Whole electrons as constraints: BeCl⁻ as its bond stretches, (10e, 8o)

The bond length is set to r = 1.98, 4, 5 and 6.3 Å. At each point H is the Coulomb Hamiltonian of 10 electrons in the 8 active orbitals of a ¹A₁ CASSCF/cc-pVDZ solution, with 6 inner orbitals (4 a₁, 1 b₁, 1 b₂) kept full. This finite model is defined by its integrals in double precision, and its lower bounds say nothing about the continuum.

The active orbitals are rotated to diagonalize their Löwdin population on one side of the bond, A (Be), assigned to A if that exceeds ½, and made natural within each side. At 6.3 Å, A has orbitals 1, 2 and 3 of these (C2v labels), where outer means beyond the valence shells:
1 (a₁): Be 2sσ
2 (b₁): Be 2pπ
3 (b₂): Be 2pπ
4 (b₁): Cl 3pπ
5 (b₂): Cl 3pπ
6 (a₁): Cl 3sσ
7 (a₁): Cl 3pσ
8 (a₁): outer Cl dσ

E(r) is H's lowest singlet eigenvalue, in millihartree (mEh) from −474.210 hartree, and the stretching energy is E(6.3 Å) − E(1.98 Å). Do the density-matrix lower bounds share out fractions of an electron, and what does it buy to forbid that?

Energy bounds are rounded outwards (lower ones down, upper ones up). The gaps and percentages that follow come from the printed numbers, and are rounded up where marked ≤.

⟨H⟩ is linear in the one- and two-electron density matrices (the moments), so its minimum under conditions that every state obeys is a lower bound, here certified in interval arithmetic. The minimizing moments are called the optimum. With annihilators a, occupations n = a†a and their total N, ⟨B†B⟩ ≥ 0 for any linear combination B of monomials aa (D), a†a† (Q) or a†a (G). For aaa (T1) or a†aa (T2), the three-electron terms cancel in ⟨B†B + BB†⟩ ≥ 0. The moments are spin-invariant, and obey the sum rules ⟨X(N − 10)⟩ = ⟨XS_z⟩ = 0 for X = 1 or a†a.

A count K, meaning a sum of occupations with integer coefficients, has integer eigenvalues, so ⟨(K − j)(K − j − 1)⟩ ≥ 0 for every whole j. This cut is linear in the moments. It says that if ⟨K⟩ has the fractional part f, then K's variance is at least f(1 − f), where G only asks for 0.

Full CI gives a numerically exact trial state Ψ, and a stretching energy of 54.721 mEh. Each lower bound below is followed by its gap to the trial energy, as a share of that. N_A counts the active electrons on A, and is listed by its mean and variance (rounded and uncertified). A ! marks a variance that no state could have.
r | E ≤ | N_A in Ψ | E ≥ by DQG | its N_A | E ≥ by DQG+T1+T2 | its N_A
1.98 Å | −0.080 | 2.137, 0.138 | −2.20 (3.9%) | 2.150, 0.136 | −0.124 (0.080%) | 2.138, 0.138
4 Å | 44.907 | 2.003, 0.004 | 44.369 (0.98%) | 2.012, 0.006 ! | 44.906 (≤ 0.0019%) | 2.003, 0.004
5 Å | 51.642 | 2.000, 0.000 | 50.767 (1.6%) | 2.017, 0.004 ! | 51.641 (≤ 0.0019%) | 2.000, 0.000
6.3 Å | 54.641 | 2.000, 0.000 | 53.310 (2.4%) | 2.024, 0.006 ! | 54.640 (≤ 0.0019%) | 2.000, 0.000
So at 6.3 Å, DQG shares the charge between the sides as no state or mixture of states could.

At 6.3 Å, Ψ has the leading weights |20022220⟩ 0.916, |02022220⟩ 0.040, |00222220⟩ 0.040, |20022202⟩ 0.0024 (digits are occupations), and the mean occupations 1.84, 0.08, 0.08, 2.00, 2.00, 2.00, 1.99, 0.01. The DQG optimum has 1.85, 0.09, 0.09, 1.99, 1.99, 2.00, 1.98, 0.01. A search over coefficients 0 and ±1 now adds, one at a time, cuts that are violated by over 0.001 (n with no arrow counts both spins). Each line describes the optimum under the cuts above it, only the first few are shown, and a sum marked ≈ was taken before rounding.

From DQG, where E ≥ 53.310:
K = N_A = n₁ + n₂ + n₃ has the mean 2.024 and the variance 0.006, below 0.024×0.976 = 0.023 (in Ψ, 2.000 and 0.000). Imposing ⟨(K − 2)(K − 3)⟩ ≥ 0 gives E ≥ 54.623, with 99% of the gap closed.

At 4 Å, the orbitals are 1 [Be 2sσ, a₁], 2 [Be 2pπ, b₁], 3 [Be 2pπ, b₂], 4 [Cl 3sσ, a₁], 5 [Cl 3pπ, b₁], 6 [Cl 3pπ, b₂], 7 [Cl 3pσ, a₁] and 8 [outer Cl dσ, a₁], with the first 3 on A. Ψ has the leading weights |20022220⟩ 0.911, |02022220⟩ 0.041, |00222220⟩ 0.041, |20022202⟩ 0.0029, and the mean occupations 1.84, 0.08, 0.08, 2.00, 2.00, 2.00, 1.99, 0.01. The DQG optimum has 1.84, 0.09, 0.09, 2.00, 2.00, 2.00, 1.99, 0.01.

From DQG, where E ≥ 44.369:
K = N_A = n₁ + n₂ + n₃ has the mean 2.0118 and the variance 0.0059, below 0.0118×0.9882 = 0.0117 (in Ψ, 2.0034 and 0.0036). Imposing ⟨(K − 2)(K − 3)⟩ ≥ 0 gives E ≥ 44.718, with 65% of the gap closed.

The lower bounds after a few rounds of such cuts, with the share of each gap that the cut for N_A alone closes, and that all of them close (– if the search found none violated by over 0.001, or there was no gap):
r | DQG and cuts | N_A alone | all cuts | DQG+T1+T2 and cuts | N_A alone | all cuts
1.98 Å | −2.20 (3.9%) | – | – | −0.124 (0.080%) | – | –
4 Å | 44.718 (0.35%) | 65% (E ≥ 44.718) | 65% | 44.906 (≤ 0.0019%) | – | –
5 Å | 51.614 (0.051%) | 97% (E ≥ 51.614) | 97% | 51.641 (≤ 0.0019%) | – | –
6.3 Å | 54.623 (0.033%) | 99% (E ≥ 54.623) | 99% | 54.640 (≤ 0.0019%) | – | –

At 6.3 Å, DQG with cuts (0.8 s, the whole search included) is still looser than DQG+T1+T2 without (3.5 s). In this orbital space the stretching energy is at least 53.310 − (−0.080) = 53.39 mEh by DQG, and at least 54.640 − (−0.080) = 54.72 by DQG+T1+T2.